An image state outside a metal

The image charge is 1, and its plane lies β = 1 behind the wall, so v = 0.25/(z + 1). In atomic units H = −½ d²/dz² + V on the continuum z > 0, with a hard wall at 0 and V = −v. Enclose E, the lowest level.

Bounds are rounded outwards (lower ones down, upper ones up), and coefficients so as to lower each tangent and raise the parabola. Gaps and percentages come from the printed numbers.

Near 0, v ≈ 0.25 − 0.25z, and far out v ≈ 0.25/z − 0.25/z². Since V ≥ −0.25/z, the Coulomb level with no nodes, n = 1, gives E ≥ −0.25²/(2·1²) = −1/32. V is convex in 1/z, so it lies above its tangent at z = 5.5, −0.00592 − 0.179/z. Hence E ≥ −0.00592 − 0.179²/(2·1²) ≥ −0.02195. V is concave in z², so it lies below the parabola −0.03038 + 0.00007892z² that touches at z = 11. Its frequency is ω = √0.00015784, so E ≤ −0.03038 + 1.5ω ≤ −0.01153.

The positive function ψ = z (z + 1.4)^(0.266) exp(−0.1972z) has
  Hψ/ψ = V − 0.01944392 + 0.0072/z + 0.2424552/(z + 1.4) + 0.097622/(z + 1.4)².
Interval arithmetic shows that this exceeds −0.0196 everywhere, so by Barta's theorem E does too.
Some values, each from the unrounded v:
z | z·v | V | tangent | parabola | Hψ/ψ
0.3 | 0.0577 | −0.192 | −0.603 | −0.0304 | −0.0114
0.9 | 0.118 | −0.132 | −0.205 | −0.0303 | −0.0192
2 | 0.167 | −0.0833 | −0.0954 | −0.0301 | −0.0194
4 | 0.200 | −0.0500 | −0.0507 | −0.0291 | −0.0194
7 | 0.219 | −0.0313 | −0.0315 | −0.0265 | −0.0194
9 | 0.225 | −0.0250 | −0.0258 | −0.0240 | −0.0194
10 | 0.227 | −0.0227 | −0.0238 | −0.0225 | −0.0194
20 | 0.238 | −0.0119 | −0.0149 | 0.00119 | −0.0194
40 | 0.244 | −0.00610 | −0.0104 | 0.0959 | −0.0194

Temple's E ≥ ⟨H⟩ − variance/(ρ − ⟨H⟩) needs a floor ρ under all but one level. The tangent at z = 18, with n = 2, gives −0.0007 − 0.2244²/(2·2²) ≥ −0.007. That is used as ρ. The trial φ = z (1 + 0.28z)exp(−0.28z) has Hφ = z (0.1176 − 0.010976z)exp(−0.28z) + Vφ, so ⟨H⟩ ≈ 0.01680 − 0.03588 = −0.01908, the first term being kinetic, with variance 1.75e-5. Subtracting 1.75e-5/0.0121 gives E ≥ −0.0206.

Lehmann's and Ritz's bounds from z (1 + αz)exp(−αz), with a geometric sequence of α chosen afresh in each row. The moments (uncertified) are Ritz's, and the variance is that of the mixture with the highest Temple bound. Gaps are relative to the binding at the best upper bound.
functions | first α | ratio | ⟨z⟩ | ⟨v⟩ | variance | lower | upper | gap/binding | seconds, given the α
1 | 0.28 | – | 7.65 | 0.0359 | 1.8e-5 | −0.0206 | −0.0190 | 0.082 | 0.01
2 | 0.24 | 3 | 8.66 | 0.0330 | 1.3e-6 | −0.01951 | −0.01940 | 0.0057 | 0.01
3 | 0.24 | 2 | 8.54 | 0.0334 | 2.8e-7 | −0.019424 | −0.019403 | 0.0011 | 0.01
5 | 0.2 | 1.5 | 8.74 | 0.0330 | 6.2e-8 | −0.0194189 | −0.0194163 | 1.3e-4 | 0.02
8 | 0.1 | 1.5 | 8.73 | 0.0330 | 3.9e-10 | −0.019416755 | −0.019416727 | 1.4e-6 | 0.03
12 | 0.03 | 1.5 | 8.73 | 0.0330 | 1.0e-11 | −0.01941672971 | −0.01941672896 | 3.9e-8 | 0.05

So −0.01941672971 ≤ E ≤ −0.01941672896. Half of the variance comes from z < 3.5 with one function, and from z < 43 with 12. Relative to the binding energy, the earlier lower bounds fall short of the best upper one by 61% (Coulomb), 13% (tangent) and 0.94% (Barta). The state is bound by about 528 meV, 0.46 nm above the wall on average.

Varying β:
β | tangent | parabola | lower | upper
0.35 | −0.0269 | −0.0129 | −0.024812 | −0.024811
0.7 | −0.02389 | −0.01211 | −0.021424 | −0.021422
1 | −0.02195 | −0.01153 | −0.019417 | −0.019416
1.4 | −0.01992 | −0.01085 | −0.017428 | −0.017427
2.8 | −0.01539 | −0.00916 | −0.013291 | −0.013290